An electron in a layer with a magnetic field and a Neumann wall: Temple and Lehmann bounds

In effective atomic units, H = −½ d²/dz² + 0.03125z² acts in the 1D continuum region 0 < z < 4, with ∂ψ/∂z = 0 at z = 0 and ψ = 0 at z = 4. A magnetic field B = 0.25 lies in the plane of the walls, and the momentum along them centres its parabola at z = 0. Enclose E, the second level.

Bounds, including intermediate ones, are rounded outwards (lower ones down, upper ones up). Gaps and percentages come from the printed numbers.

If E < ρ ≤ E₃, the third level, then (H − E)(H − ρ) ≥ 0. That gives Temple's E ≥ ⟨H⟩ − variance/(ρ − ⟨H⟩) whenever ⟨H⟩ < ρ. Since 0.03125z² ≥ 0, and the third level without it is at least 1.927, E₃ ≥ 1.927. Rounding down, take ρ = 1.9.

Put z = 4x and write ψ = f(x). On 0 < x < 1,
  Hf = [−f″ + 16x² f]/32.
The measure is dx, and f needs f′(0) = 0 and f(1) = 0. The first three basis functions are
  f₁ = 1 − x²,  Hf₁ = 1/16 + ½x² − ½x⁴
  f₂ = x² − x³,  Hf₂ = −1/16 + (3/16)x + ½x⁴ − ½x⁵
  f₃ = x³ − x⁴,  Hf₃ = −(3/16)x + (3/8)x² + ½x⁵ − ½x⁶
i, j | ⟨fᵢ, fⱼ⟩ | ⟨fᵢ, Hfⱼ⟩ | ⟨Hfᵢ, Hfⱼ⟩
1, 1 | 8/15 | 67/840 | 1499/80640
1, 2 | 1/20 | 29/2240 | 1343/161280
2, 2 | 1/105 | 31/5040 | 1205/177408
1, 3 | 11/420 | 163/20160 | 1723/253440
2, 3 | 1/168 | 13/2880 | 39/6160
3, 3 | 1/252 | 409/110880 | 1643/240240

The 2×2 secular equation 349440ε² − 371936ε + 43757 = 0 has roots 0.13470 and 0.92969 (rounded up), so E ≤ 0.92969. Lehmann's vector, which maximizes the Temple bound, is near
  f = f₁ − 12f₂ = 1 − 13x² + 12x³,
  Hf = 13/16 − (9/4)x + ½x² − (13/2)x⁴ + 6x⁵,
with ⟨H⟩ = 275/296 ≈ 0.9291 and variance 0.2675. Subtracting 0.2675/0.9709 ≈ 0.2755 gives E ≥ 0.653.
The 3×3 secular equation 1115136ε³ − 3780048ε² + 2774328ε − 307385 = 0 has roots 0.13445, 0.85367 and 2.4017 (rounded up), so E ≤ 0.85367. Lehmann's vector is near
  f = f₁ − 19f₂ + 13f₃ = 1 − 20x² + 32x³ − 13x⁴,
  Hf = 5/4 − 6x + (43/8)x² − 10x⁴ + 16x⁵ − (13/2)x⁶,
with ⟨H⟩ = 2855/3344 ≈ 0.85377 and variance 0.015296. Subtracting 0.015296/1.0462 ≈ 0.01462 gives E ≥ 0.8391.

More polynomials close the gap, which is given relative to Δ = E₃ − E ≈ 1.24:
functions | Ritz upper | Temple with Ritz's vector | Lehmann lower | gap/Δ | seconds
2 | 0.93 | 0.65 | 0.65 | 0.23 | 0.003
3 | 0.854 | 0.839 | 0.839 | 0.012 | 0.004
4 | 0.8514 | 0.8359 | 0.8453 | 0.0049 | 0.005
5 | 0.849953 | 0.849815 | 0.849876 | 6.2e-5 | 0.007
7 | 0.84994709 | 0.84994502 | 0.84994635 | 6.0e-7 | 0.01
9 | 0.8499470604 | 0.8499470487 | 0.8499470562 | 3.4e-9 | 0.02

The lower bound that each floor gives, with three functions (the last is min Hψ/ψ for a polynomial with two nodes):
floor | ρ | Lehmann
potential's minimum | 1.927 | 0.8401
local energy | 2.09 | 0.8418
At ρ = 1.9, raising the lower bound from 0.839 to 0.8499470562 closes 73% of the 3-function gap.

Local-energy bounds on the same level with ∂ψ/∂z = −σψ at z = 4:
σ | lower | upper
0 | 0.5372 | 0.5373
0.2 | 0.5839 | 0.5840
2 | 0.7476 | 0.7477
∞ (ψ = 0) | 0.8499 | 0.8500